Band bottom of a base-centred orthorhombic array of quantum dots with space group Cmcm

A particle in the infinite continuum has H = −∇²/(4π²) + V. The cell is spanned by perpendicular vectors of lengths 1, 1.25 and 1.5, with the extra translation (1/2, 1/2, 0). With centres in fractional coordinates, V = −0.5 in balls of radius 0.26 centred at (0, 0.1, 1/4) and (0, 0.9, 3/4); and V = 0 elsewhere. Bound its least energy E₀.

Bounds are rounded outwards (lower ones down, upper ones up), and each term in a sum's upper bound is rounded up. Percentage widths come from the printed numbers.

The balls fill f = 4×(4π/3)×0.26³/1.875 ≈ 0.1570606 of the cell. So ⟨V⟩ ≈ −0.0785303, its variance is σ² ≈ 0.03310, and −0.5 ≤ E₀ ≤ −0.0785. Wave vectors are listed in the reciprocal basis, so exp(2πi G·r) is periodic for integers G = (h, j, l) with h + j even, and |G|² = h² + 0.64j² + (4/9)l². The ground state is periodic, and every wave but the constant has kinetic energy t = |G|² ≥ 4/9. Temple's bound is ⟨V⟩ − σ²/(4/9 − 0.5 − ⟨V⟩) ≥ −1.52, no better than min V. Capping all those t at 4/9 lowers H to 4/9 + V minus 4/9 times the projector on the constant. So E is a lower bound if 4/9 + V − E is positive, with harmonic mean at least 4/9. At E = −0.2167 that mean is 1/(0.1570606/(4/9 − 0.2833) + 0.8429394/(4/9 + 0.2167)) ≈ 0.44452.

The Fourier coefficients are V(G) = V f F S, where F = 3(sin x − x cos x)/x³ at x = 2π|G| × radius, and S is the mean of exp(−2πi G·r) over the centres. Let w sum |V(G)|² over a set of equivalent G, so that by Parseval the w total σ². Among the first shells, it vanishes for (0, 0, 1) and (0, 0, 3). Off the constant, H ≥ t − 0.5, so by the Schur complement any E below −1/18 with Σ w/(t − 0.5 − E) ≤ ⟨V⟩ − E is a lower bound. Try E = −0.0952, with F and w calculated from unrounded values:

G | count | t | x | F | S | w | w/(t − 0.4048) ≤
(1, 1, 0) | 4 | 1.64 | 2.09 | 0.625 | 0.809 | 0.006316 | 0.00512
(0, 0, 2) | 2 | 16/9 | 2.18 | 0.599 | −1 | 0.004429 | 0.00323
(1, 1, 1) | 8 | 469/225 | 2.36 | 0.544 | −0.588 | 0.005036 | 0.00300
(0, 2, 0) | 2 | 2.56 | 2.61 | 0.464 | 0.309 | 0.000254 | 0.00012
(0, 2, 1) | 4 | 676/225 | 2.83 | 0.397 | −0.951 | 0.003510 | 0.00136
(1, 1, 2) | 8 | 769/225 | 3.02 | 0.340 | −0.809 | 0.003726 | 0.00124
(2, 0, 0) | 2 | 4 | 3.27 | 0.268 | 1 | 0.000886 | 0.00025

The remaining 0.00894, or 27% of σ², has t ≥ 976/225 and adds at most 0.00228. The total, 0.01660, is under ⟨V⟩ − E ≥ 0.01666, so E₀ ≥ −0.0952, which beats −0.2167.

In real space, cut out a ball of radius 0.395 around each dot, with a free (Neumann) wall, which can only lower the energy. These don't overlap, and H ≥ 0 between them. At E = −0.1552 the radial solution sin(qr)/r has q ≈ 3.689, no node, and u′/u ≈ −1.259 at r = 0.26. The outer solution, with decay rate 2.4753 and no slope at the wall, has the lower value −1.260 there. Joined, they make a positive u with Hu ≥ Eu, so E₀ ≥ −0.1552, which is no better than −0.0952.

Now keep all waves below t = Λ, and write [g] for a function's matrix in them. Schur's bound subtracts ([V²] − [V]²)/(Λ − 0.5 − E) from [V]. Capping the kinetic energy at Λ replaces [V] by [1/(Λ + V − E)]⁻¹ − Λ + E, since a positive g is at least [1/g]⁻¹. Either way, E is a lower bound if t plus that matrix has no eigenvalue below E.

waves | Λ | Ritz (upper) | Schur | capped | width/(⟨V⟩ − E₀) | time
1 | 4/9 | −0.07 | −0.25 | −0.22 | 1119% | 4 ms
17 | 2.56 | −0.0879 | −0.0980 | −0.0969 | 67% | 4 ms
43 | 5.64 | −0.0914 | −0.0935 | −0.0934 | 15% | 7 ms
157 | 11.4 | −0.09169 | −0.09247 | −0.09245 | 5.7% | 35 ms
399 | 21.9 | −0.09188 | −0.09215 | −0.09215 | 2.0% | 0.2 s
983 | 40.3 | −0.09193 | −0.09204 | −0.09204 | 0.82% | 2.0 s

So −0.09204 ≤ E₀ ≤ −0.09193. The table's percentages take ⟨V⟩ − E₀ as 0.0133997. From 157 waves on, the width falls about as Λ^−1.5. The Ritz state has kinetic energy 0.015, and 21% of its weight in the balls, which fill 16%.

Second-order perturbation theory has Σw/t ≈ 0.00385 + 0.00249 + 0.00242 + 0.00010 + 0.00117 + 0.00109 + 0.00022, plus at most 0.00207. Its energy, in [−0.0920, −0.0898], isn't placed on either side of E₀ by these bounds.

At other strengths:

V scaled by | ⟨V⟩ | capped, one wave | E₀ from 399 waves
−1 | 0.0785 | 0.0385 | [0.06798, 0.06818]
0.25 | −0.0196 | −0.0254 | [−0.02041, −0.02038]
1 | −0.0785 | −0.2167 | [−0.09215, −0.09188]
4 | −0.3141 | −1.6407 | [−0.6234, −0.6175]